The transverse-field Ising model on a pentagonal prism, at Γ = 1

With Pauli matrices on 10 sites, H = C − Γ Σ Xᵢ and C = Σ J ZᵢZⱼ over 15 bonds:
J = −1 on 1–2, 1–5, 1–6, 2–3, 2–7, 3–4, 3–8, 4–5, 4–9, 5–10, 6–7, 6–10, 7–8, 8–9, 9–10
Bound the lowest energy E₀.

Bounds are rounded outwards (lower ones down, upper ones up), and the values g(b) are rounded down before they are summed. Errors come from the printed bounds.

C is least, −15, in 2 configurations, such as all up. So −15 − 10×1 = −25 ≤ E₀ ≤ −15. Give each site half of its bonds' energy, of size at most ½Σ|J|. Xᵢ anticommutes with that, so E₀ ≥ −10×√(1² + 1.5²) ≥ −18.028.

No off-diagonal element is positive, so E₀ ≥ min Hψ/ψ over configurations, for any ψ > 0 (Barta). Take ψ = r^(C/2) with r = 0.646. If flipping site i raises C by 2bᵢ, then Hψ/ψ = Σ g(bᵢ) with g(b) = −b/2 − 0.646ᵇ, which is at least −1.77 at b = 3, −1.146 at 1, −1.048 at −1, −2.21 at −3. The worst configuration at each value of C:
C | configurations | down spins of the worst | Hψ/ψ
−15 | 2 | {} | 10g(3) ≥ −17.7
−9 | 20 | {1} | 6g(3) + 3g(1) + g(−3) ≥ −16.268
−7 | 40 | {1,2} | 4g(3) + 4g(1) + 2g(−1) ≥ −13.76
−5 | 82 | {1,2,6} | 3g(3) + 4g(1) + 3g(−1) ≥ −13.038
−3 | 160 | {2,6} | 4g(3) + 2g(1) + 2g(−1) + 2g(−3) ≥ −15.888
−1 | 200 | {1,2,4} | 2g(3) + 3g(1) + 4g(−1) + g(−3) ≥ −13.38
1 | 210 | {1,3,6,7} | g(3) + 4g(1) + 3g(−1) + 2g(−3) ≥ −13.918
3 | 180 | {2,5,6} | 2g(3) + 2g(1) + 2g(−1) + 4g(−3) ≥ −16.768
5 | 80 | {2,3,5,6} | g(3) + g(1) + 5g(−1) + 3g(−3) ≥ −14.786
7 | 20 | {1,2,4,6,8} | 2g(1) + 4g(−1) + 4g(−3) ≥ −15.324
9 | 20 | {2,4,6,8} | 2g(1) + 2g(−1) + 6g(−3) ≥ −17.648
11 | 10 | {2,4,5,6,8} | 4g(−1) + 6g(−3) ≥ −17.452
So Barta's bound is E₀ ≥ −17.7.

The eigenvector certifies −16.69258 ≤ E₀ ≤ −16.69257. It has mean X ≈ 0.34, and weight ≈ 0.74 on the 2 minima of C. Optimized Barta and Rayleigh bounds, with sizes counted after symmetry, and errors from that upper end relative to the 1.69257 that it gains below −15:
  log ψ ∝ C (1 parameter): −17.691 (59%) and −16.319 (22%)
  a weight per bond (2 parameters): −17.657 (57%) and −16.323 (22%)
  + ZᵢZⱼ at distance 2 (4 parameters): −16.925 (14%) and −16.600 (5.5%)
  + all ZᵢZⱼ (5 parameters): −16.846 (9.1%) and −16.626 (3.9%)
  + any function of each bᵢ (6 parameters): −16.743 (3.0%) and −16.669 (1.4%)
Minimizing ⟨H⟩ subject only to ⟨O†O⟩ ≥ 0 needs no enumeration. It gives −16.953 (15%; 16 moments) with O spanned by 1 and single Paulis, −16.953 (15%; 30 moments) with bond ZZ too and −16.717 (1.4%; 157 moments, 0.4 s) with all bond strings.

The two simple lower bounds at other fields, each retuned:
Γ | anticommutation ≥ | r | Barta ≥ | E₀ ≤
0.25 | −15.21 | 0.41 | −15.18 | −15.10
3 | −33.55 | 0.8447 | −33.09 | −31.36
10 | −101.12 | 0.9507 | −100.93 | −100.37